Lehmann's bounds on four ¹Σ⁺ levels of BLiH⁷⁺ (line with spacings R and 2R, R = 0.8 bohr)

Two electrons move in the continuum around fixed nuclei: H, B and Li lie on a line in that order, with spacings R and 2R, where R = 0.8. In atomic units Ĥ = h₁ + h₂ + 1/r₁₂, with h = −∇²/2 − 1/r_H − 5/r_B − 3/r_Li. Energies omit the nuclear repulsion, 5/0.8 + 15/1.6 + 3/2.4 = 16.875. The point group is C∞v, of whose rotations about the z axis only multiples of 45° are used to sort the states. In the sector ¹Σ⁺ (totally symmetric), the levels are E₀ ≤ E₁ ≤ …, with each multiplet counted once. Enclose the lowest few together.

Energy bounds are rounded outwards (lower ones and ρ down, upper ones up), and certified gaps are rounded up. Heights above E₀ and their percentages come from the printed bounds.

The states of h below −2.61 are counted by the eigenvalues above 1 of its Birman–Schwinger kernel. Expanding that in 1518 Sturmians, with a bound on the rest, shows that eigenvalue number 19 is at most 0.96, so there are only 18: 8×σ + 4×π + δ. Gaussian orbitals |i⟩ approximate those, and 2×π + 5×σ more allow for correlation. Bounds on their residuals prove h ≥ Σ eᵢ|i⟩⟨i| − 2.61(1 − P), where P projects on all 27. These are the main ones used below, with their radius about the centre of charge, their mean inverse distance from each kind of centre (which shows where they sit) and their e:

orbital | √⟨r²⟩ | ⟨1/r_H⟩ | ⟨1/r_B⟩ | ⟨1/r_Li⟩ | e
1σ | 0.565 | 1.26 | 5.00 | 0.62 | −15.630
2σ | 1.17 | 0.46 | 0.73 | 2.81 | −8.189
3σ | 1.21 | 1.79 | 1.41 | 0.69 | −6.238
4σ | 1.2 | 0.78 | 1.39 | 1.01 | −5.619
5σ | 1.8 | 0.63 | 0.66 | 0.76 | −3.722
6σ | 1.9 | 0.74 | 0.66 | 0.85 | −3.194
7σ | 2.4 | 0.79 | 0.72 | 0.40 | −3.045

Without repulsion a configuration has its bare energy, the sum of its e. A state with an electron outside P is only known to lie above −15.630 − 2.61 = −18.240, a ceiling on every bound from these orbitals. Bazley's projection restores part of the repulsion: by Cauchy–Schwarz, 1/r₁₂ is at least the operator that is (Q r₁₂ Q)⁻¹ on a set Q of configurations and 0 elsewhere, so that replacement lowers every level.

Alone in Q, a configuration is lifted by 1/⟨r₁₂⟩, which is less than its true ⟨1/r₁₂⟩, while the others stay at their bare energies. The lowest few are:

sector | configuration | bare | ⟨r₁₂⟩ | bare + 1/⟨r₁₂⟩ | ⟨1/r₁₂⟩
¹Σ⁺ | (1σ)² | −15.630 − 15.630 = −31.260 | 0.4374 | −28.97 | 3.13
¹Σ⁺ | 1σ 2σ | −15.630 − 8.189 = −23.819 | 1.546 | −23.17 | 0.730
¹Σ⁺ | 1σ 3σ | −15.630 − 6.238 = −21.868 | 0.9268 | −20.79 | 1.46
¹Σ⁺ | 1σ 4σ | −15.630 − 5.619 = −21.249 | 1.155 | −20.38 | 1.28
¹Σ⁺ | 1σ 5σ | −15.630 − 3.722 = −19.352 | 1.897 | −18.82 | 0.661
¹Σ⁺ | 1σ 6σ | −15.630 − 3.194 = −18.824 | 1.845 | −18.28 | 0.663
¹Σ⁺ | 1σ 7σ | −15.630 − 3.045 = −18.675 | 1.991 | −18.17 | 0.722

That projection supplies a ρ ≤ Eₙ. Take the lowest n Ritz functions ψ of K correlated Gaussians, with upper bounds λ and residuals r = (Ĥ − λ)ψ. If their matrix of (Ĥ − x)(Ĥ − ρ) has k negative eigenvalues, then at least k levels lie between x and ρ, so Eₙ₋ₖ > x. That is Lehmann's bound. Even with half its kinetic energy, h is certified to stay above −32. So with T the electrons' kinetic energy and any s > 0, Ĥ + c ≥ (T + s)/2 for c = 64 + s/2. Dividing the product by Ĥ + c gives a weighted bound, in which (ρ + c)μ takes the place of ‖r‖² when x is near λ, for a certified μ ≥ 2⟨r|(T + s)⁻¹|r⟩. For comparison, "one by one" estimates the gap from applying that to single functions from the top down, each taking as its ρ the better of the result for the level above and Bazley's bound on it.

¹Σ⁺ has 13·14/2 (σ⊗σ) + 6·7/2 (π⊗π) + 1·2/2 (δ⊗δ) = 113 configurations. With Q made from the lowest orbitals:

orbitals | size of Q | E₀ ≥ | E₁ ≥ | E₂ ≥ | E₃ ≥ | E₄ ≥
1 | 1 | −28.974 | −23.819 | −21.868 | −21.249 | −19.352
2 | 3 | −28.970 | −23.170 | −21.868 | −21.249 | −19.352
3 | 6 | −28.955 | −23.158 | −21.249 | −20.747 | −19.352
5 | 7 | −28.948 | −23.158 | −21.249 | −20.746 | −19.352
8 | 13 | −28.874 | −23.144 | −20.744 | −20.299 | −19.352
12 | 25 | −28.872 | −23.135 | −20.740 | −20.296 | −18.813
18 | 47 | −28.846 | −23.134 | −20.692 | −20.254 | −18.809
22 | 71 | −28.831 | −23.125 | −20.641 | −20.251 | −18.781
27 | 113 | −28.576 | −23.120 | −20.570 | −20.118 | −18.771

Take n = 4, ρ = −18.771, s = 20 and c = 74. In brackets is each Ritz value's gap to its weighted lower bound, with both rounded outwards:

K | λ₀ | λ₁ | λ₂ | λ₃ | seconds
8 | −27.799 (28.400) | −22.206 (23.446) | −19.815 (16.162) | −19.302 (13.742) | 0.2
16 | −28.143 (4.159) | −22.935 (7.274) | −20.287 (9.292) | −19.814 (6.911) | 0.5
32 | −28.268 (0.219) | −23.075 (1.023) | −20.449 (3.546) | −20.001 (2.319) | 1.1
64 | −28.281 (0.037) | −23.106 (0.118) | −20.498 (0.442) | −20.036 (0.419) | 3.0
128 | −28.2841 (0.0041) | −23.1102 (0.0160) | −20.504 (0.044) | −20.041 (0.054) | 9.0
256 | −28.28441 (0.00042) | −23.1107 (0.0018) | −20.5047 (0.0063) | −20.0417 (0.0070) | 27

At K = 256, the certified gaps compare with the estimates from the matrix's diagonal alone:

level | ‖r‖²/(ρ − λ) | unweighted gap | μ(ρ + c)/(ρ − λ) | weighted gap | one by one
E₀ | 7.54/9.51341 ≈ 0.79 | 0.82 | 7.13×10⁻⁵·55.229/9.51341 ≈ 0.00041 | 0.00042 | 0.00070
E₁ | 5.60/4.3397 ≈ 1.3 | 3.2 | 0.000138·55.229/4.3397 ≈ 0.0018 | 0.0018 | 0.0029
E₂ | 8.19/1.7337 ≈ 4.7 | 4.8 | 0.000194·55.229/1.7337 ≈ 0.0062 | 0.0063 | 0.023
E₃ | 7.96/1.2707 ≈ 6.3 | 4.4 | 0.000159·55.229/1.2707 ≈ 0.0069 | 0.0070 | 0.0069

level | leading configurations (uncertified) | best enclosure | height above E₀
E₀ | (1σ)² 99% | [−28.28483, −28.28441] | —
E₁ | 1σ 2σ 99% | [−23.1125, −23.1107] | [5.17191, 5.17413] (±0.021%)
E₂ | 1σ 3σ 97% | [−20.5110, −20.5047] | [7.77341, 7.78013] (±0.043%)
E₃ | 1σ 4σ 95% | [−20.0487, −20.0417] | [8.23571, 8.24313] (±0.045%)